# Selected configuration interaction with a rigorous bound on everything left out: 4 electrons in 5 orbitals of the molecule C=BC

The molecule C₂H₅B (SMILES C=BC, with its heavy atoms numbered from the left). Its heavy atoms lie in the xy plane. Bond lengths in Å: C1–B 1.38; B–C3 1.54. We keep 4 electrons in 5 localized RHF/6-31G* orbitals, and freeze the other 18. Filled in the mean field: 1 = σ(B–C3), 2 = πz(C1–B). Empty: 3 = p(B), 4 = πz*(C1–B), 5 = σ*(B–C3). The exchange integrals (pq|pq) listed below are rounded up, to keep the repulsion positive.

H = Σ h_pq E_pq + ½ Σ (pq|rs) (E_pq E_rs − δ_qr E_ps), where E_pq = a†_p↑ a_q↑ + a†_p↓ a_q↓. It is defined by these rounded integrals, in millihartree, with h_pq = h_qp and (pq|rs) = (qp|rs) = (rs|pq). Any others are zero.
h11 = −1938, h22 = −1318, h33 = −1291, h44 = −1117, h55 = −977, h13 = 1, h15 = −62, h24 = 119, h35 = −4
(11|11) = 670, (11|22) = 290, (11|33) = 426, (11|44) = 364, (11|55) = 607, (22|22) = 437, (22|33) = 355, (22|44) = 422, (22|55) = 298, (33|33) = 488, (33|44) = 397, (33|55) = 428, (44|44) = 449, (44|55) = 368, (55|55) = 598
(12|12) = 10, (13|13) = 33, (14|14) = 24, (15|15) = 133, (23|23) = 11, (24|24) = 114, (25|25) = 9, (34|34) = 17, (35|35) = 38, (45|45) = 28
(11|13) = −1, (11|15) = −34, (11|24) = −90, (22|15) = 52, (22|24) = 46, (22|35) = −1, (33|13) = −1, (33|15) = 76, (33|24) = −62, (33|35) = −1, (44|15) = 64, (44|24) = 7, (44|35) = −1, (55|13) = −1, (55|15) = −34, (55|24) = −87, (55|35) = −1
(12|14) = −14, (12|25) = 8, (12|45) = −15, (13|35) = 33, (14|25) = −13, (14|45) = 24, (15|24) = −21, (23|34) = −11, (25|45) = −15

Proved bounds are rounded outwards, and the gaps between them come from the printed numbers. Means, estimates and other approximate numbers below are rounded one at a time, so a list of them can miss its exact total in the last digit, and one that shows as zero may just be small.

Let E be the lowest energy of 4 electrons with total spin 0. Diagonalizing H among a few configurations gives an upper bound, and second-order perturbation theory estimates what the others add. The aim is to turn that estimate into a lower bound, without using any matrix element between two of the others. Write n1 = E_11, T12 = E_12 + E_21 and so on.

## A cheap bound that depends only on the occupations

Let δn = n − (2, 2, 0, 0, 0), and let X_pq be δn_p for p = q and T_pq for p < q. Let W = ½ Σ (pq|rs) X_pq X_rs, summed over p ≤ q and r ≤ s. Then H − W is a one-electron operator, which is h plus the mean field's Hartree potential, less its Hartree energy and the self-interaction ½ Σ (pr|rq) E_pq:
H − W = −4589 − 453 δn1 − 154.5 δn2 − 22.5 δn3 + 139 δn4 + 430 δn5 − 24.5 T15 + 24.5 T24 − 5 T35
Completing the square on each T in W leaves a screened repulsion between the δn alone. Rounded, with its diagonal lowered until an exact Cholesky factorization shows that W − W′ is a sum of squares, it is
W′ = 289 δn1² + 194.5 δn2² + 210.5 δn3² + 207 δn4² + 255.5 δn5² + 350 δn1 δn2 + 402 δn1 δn3 + 395 δn1 δn4 + 519 δn1 δn5 + 350 δn2 δn3 + 388 δn2 δn4 + 357 δn2 δn5 + 368 δn3 δn4 + 406 δn3 δn5 + 399 δn4 δn5
Squaring a_p ± a_q and its adjoint shows that ±T_pq is at most n_p + n_q, at most 4 − n_p − n_q, and so at most 2. Bound each T in H − W by the first of these if the mean field puts fewer than two electrons in p and q, by the second if it puts more, and otherwise by 2. Then H ≥ M, where
M = −4687 − 453 δn1 − 154.5 δn2 − 27.5 δn3 + 139 δn4 + 425 δn5 + W′

From here on, write the occupations in a row, and measure energies from that of the mean-field determinant 22000, which is −4265. M is −422 there, so it is a poor bound by itself. But it is positive for most occupations, and only three of the 45 ways to occupy the orbitals with this spin have M ≤ 0:
22000: −422, 21100: −240, 21010: −115

## Completing the square on the coupling

Let P project on some chosen occupations, with all their spin couplings, and Q on the rest. Take an energy L below the M of all the rest, and let D = Q (M − L) Q and C = Q H P. Then
H − L = (D + C)† D⁻¹ (D + C) + Q (H − M) Q + [P (H − L) P − C† D⁻¹ C].
The first two terms are nonnegative, so E ≥ L whenever the small matrix in brackets is. That matrix is second-order perturbation theory, with M in its denominators in place of the true energies. In each round below, the matrix in brackets was checked to be positive in exact arithmetic, and the upper bound, which is the lowest eigenvalue of PHP rounded up, was checked too. We stop if the two bounds differ by less than 1 millihartree plus 12% of the upper bound's size. Start with P as the occupations just listed.

## Round 1

P has three states. The upper bound is 0.0, and the highest L that works is −63.4. The lowest eigenvector x of the matrix in brackets has its main weights of about 1.00 on 22000.
For the main occupations outside P, the table shows the length v of the part of Hx that has them, the mean energy H̄ of that part, and how much it lowers the energy of x in perturbation theory and in the bound. The table has up to ten of them, those for which its last column is largest.

| occupations | v | H̄ | M | v²/(H̄ − L) | v²/(M − L) |
| --- | --- | --- | --- | --- | --- |
| 20200 | 11.8 | 603 | 52 | 0.2 | 1.2 |
| 20020 | 116.7 | 682 | 219 | 18.3 | 48.2 |
| 20002 | 10.0 | 1865 | 1109 | 0.1 | 0.1 |
| 12001 | 1.3 | 1048 | 481.5 | 0.0 | 0.0 |
| 11011 | 37.5 | 1314 | 785.5 | 1.0 | 1.7 |
| 02200 | 33.0 | 1370 | 819 | 0.8 | 1.2 |
| 02020 | 23.0 | 1741 | 1166 | 0.3 | 0.4 |
| 02002 | 132.8 | 1884 | 1436 | 9.1 | 11.8 |
| 01210 | 1.6 | 1748 | 1072 | 0.0 | 0.0 |
| 01012 | 6.6 | 2305 | 1737 | 0.0 | 0.0 |

Summed over everything outside P, with unrounded values, the energy of x is lowered by about 29.7 in perturbation theory and by 64.6 in the bound.
In the table, the difference is largest for 20020, so move that into P.

## Round 2

P has four states. The upper bound is −18.6, and the highest L that works is −34.8. The lowest eigenvector x of the matrix in brackets has its main weights of about 0.97 on 22000 and 0.02 on 20020.

| occupations | v | H̄ | M | v²/(H̄ − L) | v²/(M − L) |
| --- | --- | --- | --- | --- | --- |
| 20200 | 8.5 | 603 | 52 | 0.1 | 0.8 |
| 20002 | 4.9 | 1865 | 1109 | 0.0 | 0.0 |
| 11011 | 36.3 | 1250 | 785.5 | 1.0 | 1.6 |
| 10021 | 1.2 | 1717 | 1116.5 | 0.0 | 0.0 |
| 02200 | 32.6 | 1370 | 819 | 0.8 | 1.2 |
| 02020 | 21.7 | 1741 | 1166 | 0.3 | 0.4 |
| 02002 | 131.3 | 1884 | 1436 | 9.0 | 11.7 |
| 01012 | 2.8 | 2305 | 1737 | 0.0 | 0.0 |
| 00220 | 5.2 | 1940 | 1352 | 0.0 | 0.0 |
| 00022 | 21.0 | 2540 | 2065 | 0.2 | 0.2 |

Summed over everything outside P, with unrounded values, the energy of x is lowered by about 11.3 in perturbation theory and by 16.0 in the bound.
In the table, the difference is largest for 20200, 11011 and 02002, so move those into P.

## Round 3

P has eight states. The upper bound is −28.8, and the highest L that works is −30.8. The lowest eigenvector x of the matrix in brackets has its main weights of about 0.97 on 22000 and 0.03 on 20020.

Summed over everything outside P, with unrounded values, the energy of x is lowered by about 1.3 in perturbation theory and by 1.9 in the bound.
The two bounds are now close, so stop here.

## Result

So −4295.8 ≤ E ≤ −4293.8 is proved for this Hamiltonian. The window is 2.0 millihartree wide, against the 28.8 by which the upper bound lies below the mean-field determinant. Diagonalizing in floating point gives E ≈ −4295.2, which isn't part of the proof.

# The same method for two C–C σ bonds and one unpaired electron of the cyclopropylmethyl radical

The cyclopropylmethyl radical (C₄H₇, SMILES [CH2]C1CC1, with its heavy atoms numbered from the left). Bond lengths in Å: C2–C3, C2–C4 1.53. We keep 5 electrons in 5 delocalized ROHF/6-31G orbitals of the doublet, named by their main parts, and freeze the other 26. Filled in the mean field: 1 = σ(C2–C3) + σ(C2–C4), 2 = σ(C2–C3) − σ(C2–C4). Half filled: 3 = p(C1). Empty: 4 = σ*(C2–C3) − σ*(C2–C4), 5 = σ*(C2–C3) + σ*(C2–C4). The exchange integrals (pq|pq) listed below are rounded up, to keep the repulsion positive.

H = Σ h_pq E_pq + ½ Σ (pq|rs) (E_pq E_rs − δ_qr E_ps), where E_pq = a†_p↑ a_q↑ + a†_p↓ a_q↓. It is defined by these rounded integrals, in units of 5 millihartree, with h_pq = h_qp and (pq|rs) = (qp|rs) = (rs|pq). Any others are zero.
h11 = −517, h22 = −422, h33 = −283, h44 = −303, h55 = −315, h15 = −47, h23 = 11, h24 = −27, h34 = −14
(11|11) = 120, (11|22) = 98, (11|33) = 54, (11|44) = 99, (11|55) = 114, (22|22) = 95, (22|33) = 59, (22|44) = 94, (22|55) = 96, (33|33) = 102, (33|44) = 58, (33|55) = 55, (44|44) = 99, (44|55) = 99, (55|55) = 116
(12|12) = 21, (13|13) = 3, (14|14) = 11, (15|15) = 25, (23|23) = 7, (24|24) = 22, (25|25) = 8, (34|34) = 5, (35|35) = 2, (45|45) = 16
(11|15) = 13, (11|23) = −12, (11|24) = 1, (11|34) = 7, (22|15) = 11, (22|23) = −7, (22|24) = 10, (22|34) = 3, (33|15) = 6, (33|23) = 13, (33|24) = 5, (33|34) = −11, (44|15) = 8, (44|23) = −8, (44|24) = 8, (44|34) = 4, (55|15) = 18, (55|23) = −10, (55|24) = 6, (55|34) = 5
(12|13) = −7, (12|14) = −8, (12|25) = −4, (12|35) = 3, (12|45) = 16, (13|14) = 4, (13|25) = 2, (13|35) = −1, (13|45) = −6, (14|25) = 8, (14|35) = −3, (14|45) = −9, (15|23) = 2, (15|24) = 17, (15|34) = −5, (23|24) = 3, (23|34) = −5, (24|34) = −5, (25|35) = −3, (25|45) = −5, (35|45) = 3

Let E be the lowest energy of 5 electrons with total spin 1/2.

## A cheap bound that depends only on the occupations

Let δn = n − (2, 2, 1, 0, 0), and let X_pq be δn_p for p = q and T_pq for p < q. Let W = ½ Σ (pq|rs) X_pq X_rs, summed over p ≤ q and r ≤ s. Then H − W is a one-electron operator, which is h plus the mean field's Hartree potential, less its Hartree energy and the self-interaction ½ Σ (pr|rq) E_pq:
H − W = −1454.5 − 117 δn1 − 53.5 δn2 − 14.5 δn3 + 64.5 δn4 + 76.5 δn5 − 1.5 T15 − 9.5 T23 − 6.5 T34
Completing the square on each T in W leaves a screened repulsion between the δn alone. Rounded, with its diagonal lowered until an exact Cholesky factorization shows that W − W′ is a sum of squares, it is
W′ = 42.5 δn1² + 39 δn2² + 37 δn3² + 41 δn4² + 40.5 δn5² + 79 δn1 δn2 + 75 δn1 δn3 + 81 δn1 δn4 + 81 δn1 δn5 + 72 δn2 δn3 + 78 δn2 δn4 + 76 δn2 δn5 + 73 δn3 δn4 + 72 δn3 δn5 + 80 δn4 δn5
Squaring a_p ± a_q and its adjoint shows that ±T_pq is at most n_p + n_q, at most 4 − n_p − n_q, and so at most 2. Bound each T in H − W by the first of these if the mean field puts fewer than two electrons in p and q, by the second if it puts more, and otherwise by 2. Then H ≥ M, where
M = −1473.5 − 117 δn1 − 44 δn2 − 11.5 δn3 + 58 δn4 + 76.5 δn5 + W′

From here on, write the occupations in a row, and measure energies from that of the mean-field determinant 22100, which is −1380. M is −93.5 there, so it is a poor bound by itself. But it is positive for most occupations, and only four of the 51 ways to occupy the orbitals with this spin have M ≤ 0:
22100: −93.5, 22010: −19, 22001: 0, 21200: −57

## Completing the square on the coupling

In each round below, the matrix in brackets was checked to be positive in exact arithmetic, and the upper bound, which is the lowest eigenvalue of PHP rounded up, was checked too. Start with P as the occupations just listed.

## Round 1

P has four states. The upper bound is 0.00, and the highest L that works is −13.57. The lowest eigenvector x of the matrix in brackets has its main weights of about 0.99 on 22100.

| occupations | v | H̄ | M | v²/(H̄ − L) | v²/(M − L) |
| --- | --- | --- | --- | --- | --- |
| 21110 | 9.66 | 120.6 | 10.5 | 0.70 | 3.88 |
| 21020 | 4.53 | 252.0 | 88 | 0.08 | 0.20 |
| 20120 | 21.25 | 266.0 | 118.5 | 1.62 | 3.42 |
| 20102 | 7.74 | 288.0 | 161.5 | 0.20 | 0.34 |
| 12101 | 3.13 | 210.1 | 102 | 0.04 | 0.08 |
| 12011 | 6.35 | 336.7 | 178.5 | 0.12 | 0.21 |
| 11111 | 28.83 | 381.2 | 208 | 2.11 | 3.75 |
| 02210 | 4.27 | 363.0 | 196 | 0.05 | 0.09 |
| 02120 | 10.58 | 395.0 | 266.5 | 0.27 | 0.40 |
| 02102 | 24.84 | 421.0 | 301.5 | 1.42 | 1.96 |

Summed over everything outside P, with unrounded values, the energy of x is lowered by about 6.71 in perturbation theory and by 14.59 in the bound.
In the table, the difference is largest for 21110, 20120 and 11111, so move those into P.

## Round 2

P has twelve states. The upper bound is −4.44, and the highest L that works is −8.66. The lowest eigenvector x of the matrix in brackets has its main weights of about 0.98 on 22100.

| occupations | v | H̄ | M | v²/(H̄ − L) | v²/(M − L) |
| --- | --- | --- | --- | --- | --- |
| 21020 | 6.34 | 252.0 | 88 | 0.15 | 0.42 |
| 21002 | 3.31 | 295.0 | 129 | 0.04 | 0.08 |
| 20210 | 3.73 | 207.0 | 48 | 0.06 | 0.25 |
| 20102 | 9.04 | 288.0 | 161.5 | 0.28 | 0.48 |
| 12101 | 3.76 | 213.7 | 102 | 0.06 | 0.13 |
| 12011 | 6.64 | 339.8 | 178.5 | 0.13 | 0.24 |
| 11201 | 3.54 | 298.5 | 138.5 | 0.04 | 0.09 |
| 02210 | 3.61 | 363.0 | 196 | 0.04 | 0.06 |
| 02120 | 11.30 | 395.0 | 266.5 | 0.32 | 0.46 |
| 02102 | 25.21 | 421.0 | 301.5 | 1.48 | 2.05 |

Summed over everything outside P, with unrounded values, the energy of x is lowered by about 2.63 in perturbation theory and by 4.29 in the bound.
In the table, the difference is largest for 21020, 20210, 20102, 02120 and 02102, so move those into P.

## Round 3

P has 17 states. The upper bound is −6.56, and the highest L that works is −7.31. The lowest eigenvector x of the matrix in brackets has its main weights of about 0.98 on 22100.

Summed over everything outside P, with unrounded values, the energy of x is lowered by about 0.41 in perturbation theory and by 0.76 in the bound.
The two bounds are now close, so stop here.

## Result

So −1387.31 ≤ E ≤ −1386.56 is proved for this Hamiltonian. The window is 0.75 wide (about 3.8 millihartree), against the 6.56 by which the upper bound lies below the mean-field determinant. Diagonalizing in floating point gives E ≈ −1386.99, which isn't part of the proof.

# The same method for 5 electrons in 5 orbitals of TiCH₂⁻ with its Ti–C bond stretched to 4.30 Å

TiCH₂⁻, with its Ti–C bond stretched from 1.91 to 4.30 Å. It lies in the yz plane. Bond lengths in Å: C–H3 1.09. We keep 5 electrons in 5 localized ROHF/def2-SVP orbitals of the doublet, and freeze the other 26. Filled in the mean field: 1 = σ(C–H3), 2 = sp(C). Half filled: 3 = px(C). Empty: 4 = dxz(Ti), 5 = σ*(C–H3). The exchange integrals (pq|pq) listed below are rounded up, to keep the repulsion positive.

H = Σ h_pq E_pq + ½ Σ (pq|rs) (E_pq E_rs − δ_qr E_ps), where E_pq = a†_p↑ a_q↑ + a†_p↓ a_q↓. It is defined by these rounded integrals, in units of 5 millihartree, with h_pq = h_qp and (pq|rs) = (qp|rs) = (rs|pq). Any others are zero.
h11 = −450, h22 = −367, h33 = −355, h44 = −66, h55 = −289, h12 = −32, h15 = −48, h25 = −11, h34 = 3
(11|11) = 135, (11|22) = 78, (11|33) = 89, (11|44) = 22, (11|55) = 124, (22|22) = 110, (22|33) = 91, (22|44) = 29, (22|55) = 85, (33|33) = 102, (33|44) = 24, (33|55) = 92, (44|44) = 127, (44|55) = 23, (55|55) = 125
(12|12) = 4, (13|13) = 8, (15|15) = 30, (23|23) = 12, (25|25) = 7, (34|34) = 1, (35|35) = 6
(11|12) = 3, (11|15) = −1, (11|25) = 9, (11|34) = −1, (22|12) = 5, (22|15) = 18, (22|25) = −2, (22|34) = −1, (33|12) = 4, (33|15) = 19, (33|25) = 1, (33|34) = −1, (44|15) = 2, (44|25) = −1, (44|34) = 1, (55|12) = 2, (55|15) = 3, (55|25) = 6, (55|34) = −1
(12|15) = 4, (12|25) = 3, (13|23) = 5, (13|35) = 5, (15|25) = −2, (23|35) = 3

Let E be the lowest energy of 5 electrons with total spin 1/2.

## A cheap bound that depends only on the occupations

Let δn = n − (2, 2, 1, 0, 0), and let X_pq be δn_p for p = q and T_pq for p < q. Let W = ½ Σ (pq|rs) X_pq X_rs, summed over p ≤ q and r ≤ s. Then H − W is a one-electron operator, which is h plus the mean field's Hartree potential, less its Hartree energy and the self-interaction ½ Σ (pr|rq) E_pq:
H − W = −1150.5 − 23.5 δn1 + 33.5 δn2 + 42.5 δn3 − 4 δn4 + 137 δn5 − 17.5 T12 − 1.5 T25 − 2 T34
Completing the square on each T in W leaves a screened repulsion between the δn alone. Rounded, with its diagonal lowered until an exact Cholesky factorization shows that W − W′ is a sum of squares, it is
W′ = 60.5 δn1² + 46 δn2² + 43.5 δn3² + 62.5 δn4² + 58 δn5² + 80 δn1 δn2 + 86 δn1 δn3 + 24 δn1 δn4 + 114 δn1 δn5 + 78 δn2 δn3 + 28 δn2 δn4 + 85 δn2 δn5 + 24 δn3 δn4 + 87 δn3 δn5 + 25 δn4 δn5
Squaring a_p ± a_q and its adjoint shows that ±T_pq is at most n_p + n_q, at most 4 − n_p − n_q, and so at most 2. Bound each T in H − W by the first of these if the mean field puts fewer than two electrons in p and q, by the second if it puts more, and otherwise by 2. Then H ≥ M, where
M = −1155.5 − 6 δn1 + 51 δn2 + 40.5 δn3 − 6 δn4 + 137 δn5 + W′

From here on, write the occupations in a row, and measure energies from that of the mean-field determinant 22100, which is −1100. M is −55.5 there, so it is a poor bound by itself. But it is positive for most occupations, and only five of the 51 ways to occupy the orbitals with this spin have M ≤ 0:
22100: −55.5, 22010: −20, 21200: −54.5, 21110: −32, 20210: −21

## Completing the square on the coupling

In each round below, the matrix in brackets was checked to be positive in exact arithmetic, and the upper bound, which is the lowest eigenvalue of PHP rounded up, was checked too. Start with P as the occupations just listed.

## Round 1

P has six states. The upper bound is −0.02, and the highest L that works is −8.10. The lowest eigenvector x of the matrix in brackets has its main weights of about 1.00 on 21200.
So L is now limited by a state that is unlike the mean field. What lowers it most is its coupling to 12200, whose M is 17.1 above L.

| occupations | v | H̄ | M | v²/(H̄ − L) | v²/(M − L) |
| --- | --- | --- | --- | --- | --- |
| 22001 | 3.00 | 107.0 | 55.5 | 0.08 | 0.14 |
| 21020 | 1.05 | 261.0 | 154.5 | 0.00 | 0.01 |
| 21002 | 6.00 | 266.0 | 182.5 | 0.13 | 0.19 |
| 20201 | 2.00 | 174.0 | 66.5 | 0.02 | 0.05 |
| 12200 | 20.99 | 80.0 | 9 | 5.00 | 25.76 |
| 12110 | 0.75 | 117.5 | 43.5 | 0.00 | 0.01 |
| 11201 | 3.74 | 169.2 | 89 | 0.08 | 0.14 |
| 10202 | 2.00 | 333.0 | 207 | 0.01 | 0.02 |
| 02201 | 4.00 | 260.0 | 164.5 | 0.06 | 0.09 |
| 01202 | 29.98 | 361.0 | 241.5 | 2.44 | 3.60 |

Summed over everything outside P, with unrounded values, the energy of x is lowered by about 7.83 in perturbation theory and by 30.03 in the bound.
In the table, the difference is largest for 12200, so move that into P.

## Round 2

P has seven states. The upper bound is −0.02, and the highest L that works is −4.53. The lowest eigenvector x of the matrix in brackets has its main weights of about 1.00 on 22100.

| occupations | v | H̄ | M | v²/(H̄ − L) | v²/(M − L) |
| --- | --- | --- | --- | --- | --- |
| 21101 | 3.74 | 131.9 | 49.5 | 0.10 | 0.26 |
| 20102 | 7.00 | 311.0 | 192.5 | 0.16 | 0.25 |
| 20012 | 0.14 | 342.0 | 204 | 0.00 | 0.00 |
| 12101 | 6.16 | 149.2 | 92 | 0.25 | 0.39 |
| 12011 | 0.42 | 243.0 | 127.5 | 0.00 | 0.00 |
| 11210 | 0.08 | 129.0 | 34.5 | 0.00 | 0.00 |
| 11102 | 2.83 | 286.0 | 194 | 0.03 | 0.04 |
| 02210 | 0.16 | 247.0 | 143 | 0.00 | 0.00 |
| 02102 | 29.99 | 342.0 | 248.5 | 2.60 | 3.55 |
| 02012 | 0.64 | 387.0 | 284 | 0.00 | 0.00 |

Summed over everything outside P, with unrounded values, the energy of x is lowered by about 3.13 in perturbation theory and by 4.50 in the bound.
In the table, the difference is largest for 02102, so move that into P.

## Round 3

P has eight states. The upper bound is −2.63, and the highest L that works is −3.74. The lowest eigenvector x of the matrix in brackets has its main weights of about 0.99 on 22100.

| occupations | v | H̄ | M | v²/(H̄ − L) | v²/(M − L) |
| --- | --- | --- | --- | --- | --- |
| 21101 | 3.85 | 130.5 | 49.5 | 0.11 | 0.28 |
| 20102 | 6.61 | 311.0 | 192.5 | 0.14 | 0.22 |
| 20012 | 0.14 | 342.0 | 204 | 0.00 | 0.00 |
| 12101 | 6.65 | 148.9 | 92 | 0.29 | 0.46 |
| 12011 | 0.43 | 243.0 | 127.5 | 0.00 | 0.00 |
| 11210 | 0.08 | 129.0 | 34.5 | 0.00 | 0.00 |
| 11102 | 5.32 | 286.8 | 194 | 0.10 | 0.14 |
| 11012 | 0.06 | 324.0 | 217.5 | 0.00 | 0.00 |
| 02210 | 0.17 | 247.0 | 143 | 0.00 | 0.00 |
| 02012 | 0.74 | 387.0 | 284 | 0.00 | 0.00 |

Summed over everything outside P, with unrounded values, the energy of x is lowered by about 0.64 in perturbation theory and by 1.11 in the bound.
In the table, the difference is largest for 21101, 20102, 12101 and 11102, so move those into P.

## Round 4

P has 15 states. The upper bound is −3.23, and the highest L that works is −3.24. The lowest eigenvector x of the matrix in brackets has its main weights of about 0.99 on 22100.

Summed over everything outside P, with unrounded values, the energy of x is lowered by about 0.00 in perturbation theory and by 0.00 in the bound.
The two bounds are now close, so stop here.

## Result

So −1103.24 ≤ E ≤ −1103.23 is proved for this Hamiltonian. The window is 0.01 wide (about 0.050 millihartree), against the 3.23 by which the upper bound lies below the mean-field determinant. Diagonalizing in floating point gives E ≈ −1103.23, which isn't part of the proof.